Bounds on the spin states of a dimer of face-sharing t₂g ions with seven electrons

The cluster has six orbitals and seven electrons, with model parameters in eV:
- ions A and B: orbitals a, e and e′ at ε = 0; U = 3, J = 0.7
Each atom has Σ εᵢnᵢ + U Σ nᵢ↑nᵢ↓, plus Kanamori's (U − 5J/2)nᵢnⱼ − 2J Sᵢ·Sⱼ + J(c†ᵢ↑c†ᵢ↓cⱼ↓cⱼ↑ + h.c.) for each pair of its orbitals. The hopping −t Σσ (c†ᵢσ cⱼσ + h.c.) has t = 1.4 for A(a)–B(a); t = −0.35 for A(e)–B(e) and A(e′)–B(e′).

E(S) is this finite model's lowest energy with total spin S, measured from 11.6 eV, the rounded minimum without hopping. Which spin is lowest, and how much of the Hilbert space does a proof need?

Bounds are rounded outwards (lower ones down, upper ones up, after a tiny safety margin that can shift even round values). Unless stated otherwise, differences and percentages come from the printed numbers.

Write n(s) for an atom with n electrons and spin s. The atomic multiplets used below are
- A and B: 1(1/2) at 0; 2(1) at 0.9; 2(0) at 2.3 and 4.4; 3(3/2) at 2.7; 3(1/2) at 4.8 and 6.2; 4(1) at 8.9; 4(0) at 10.3 and 12.4; 5(1/2) at 16; 6(0) at 24

Sort the states of spin S into classes by the multiplet on each atom, merging classes that differ by a symmetry of the bond pattern. If a state's parts have lengths xₖ, then ⟨H⟩ ≥ Σ fₖxₖ² − 2Σ τₖₗxₖxₗ, where fₖ is class k's atomic energy and τₖₗ, for l < k, is the norm of the hopping between two classes. So this comparison matrix's lowest eigenvalue bounds E(S) from below. H also conserves the parity of the electron count in each of {A(a), B(a)}, {A(e), B(e)} and {A(e′), B(e′)}, so each parity sector can have its own matrix, and E(S) is at least the least of their bounds. Numerically a lowest state lies in (even, odd, even) for S = 1/2 and 3/2 and (odd, even, even) for S = 5/2. There the matrix has 11 classes for S = 1/2, five classes for S = 3/2 and one class for S = 5/2. Hopping within a class lowers f by the amount shown.

class | A B | f | τ to earlier rows, S = 1/2 | τ to earlier rows, S = 3/2 | τ to earlier rows, S = 5/2 | x² at the bound, S = 1/2 | true weight
1 | 4(1) 3(3/2) | 0 | 0.117 within | 0.233 within | 1.40 within | 0.366 | 0.680
2 | 4(0) 3(3/2) | 1.4 | no such state | – | no such state | – | –
3 | 4(1) 3(1/2) | 2.1 | 1.22 to 1, 0.469 within | 0.967 to 1, 0.802 to 2, 0.937 within | no such state | 0.250 | 0.151
4 | 4(0) 3(1/2) | 3.5 | 1.25 to 3, 0.875 within | no such state | no such state | 0.094 | 0.031
5 | 4(1) 3(1/2) | 3.5 | 1.18 to 1, 0.417 to 3, 0.816 to 4, 0.0875 within | 0.932 to 1, 0.722 to 2, 0.833 to 3, 0.175 within | no such state | 0.097 | 0.061
6 | 4(0) 3(1/2) | 4.9 | 1.25 to 3, 0.722 to 4, 0.722 to 5, 0.469 within | no such state | no such state | 0.057 | 0.004
7 | 5(1/2) 2(1) | 5.3 | 1.67 to 1, 0.589 to 3, 1.15 to 4, 0.124 to 5, 1.02 to 6 | 1.32 to 1, 1.02 to 2, 1.18 to 3, 0.247 to 5 | no such state | 0.076 | 0.066
8 | 4(0) 3(1/2) | 5.6 | 1.02 to 5, 0.655 to 6, 0.722 to 7 | no such state | no such state | 0.009 | <10⁻⁵
9 | 5(1/2) 2(0) | 6.7 | 1.77 to 3, 1.02 to 4, 1.02 to 5, 0.663 to 6, 0.463 to 8 | no such state | no such state | 0.038 | 0.005
10 | 4(0) 3(1/2) | 7 | 1.02 to 5, 0.612 to 6, 0.722 to 7, 0.433 to 9, 0.233 within | no such state | no such state | 0.007 | 0.001
11 | 5(1/2) 2(0) | 8.8 | 1.44 to 5, 0.865 to 6, 0.165 to 10 | no such state | no such state | 0.004 | 0.0005
12 | 6(0) 1(1/2) | 12.4 | 1.77 to 7, 1.06 to 9, 0.202 to 11 | no such state | no such state | 0.002 | 0.0005

With their entries unrounded, the matrices' lowest eigenvalues are at least −2.494, −1.743 and −1.401. Next, keep all states below a cut in f. Alone they give an upper bound. Keeping their coupling to the rest, whose own block is replaced by floors from its comparison matrix, gives a lower bound. For S = 1/2 the cuts keep 6, 36, 162 and 204 of 210 states. The last row is a verified diagonalization, and the others took 0.3 s in all.

method | E(1/2) | E(3/2) | E(5/2)
classes by charge alone | ≥ −1.865 | ≥ −1.819 | ≥ −1.401
classes by multiplet | ≥ −3.095 | ≥ −2.672 | ≥ −1.401
classes by multiplet and parity | ≥ −2.494 | ≥ −1.838 | ≥ −1.401
cut at 1 eV | [−2.494, −0.466] | [−1.838, −0.933] | [−1.401, −1.399]
cut at 3 eV | [−2.472, −1.007] | [−1.403, −1.220] | [−1.401, −1.399]
cut at 6 eV | [−1.545, −1.487] | [−1.381, −1.380] | [−1.401, −1.399]
cut at 10 eV | [−1.542, −1.535] | [−1.381, −1.380] | [−1.401, −1.399]
all states | [−1.5420, −1.5419] | [−1.3805, −1.3804] | [−1.4001, −1.3999]

For S = 1/2 the multiplet bound in the sector shown misses the last row's upper end by 0.9521 eV, or 62% of |E(1/2)|, which measures the gain from hopping. Making the true state's couplings between classes all negative accounts for 2% of the unrounded slack; that part is interference around loops of classes. Finer classes needn't help: for S = 1/2 and 3/2, splitting the charge classes by multiplet lowers the bound. The ground state is a doublet, and the sextet is 141.8 to 142.1 meV higher. Given its upper bound, the rows down to the cut at 3 eV already exclude the other spins shown.

With every hopping scaled, the bound by multiplet and parity and a numerical eigenvector give these brackets.

factor | E(1/2) | E(3/2) | E(5/2) | width/|E(1/2)|
0.25 | [−0.1835, −0.1746] | [−0.2774, −0.2674] | [−0.35001, −0.34999] | 5.1%
0.5 | [−0.579, −0.455] | [−0.667, −0.586] | [−0.70001, −0.69999] | 27%
1.5 | [−5.075, −2.981] | [−3.354, −2.700] | [−2.10001, −2.09999] | 70%
2 | [−7.838, −4.603] | [−5.065, −4.145] | [−2.80001, −2.79999] | 70%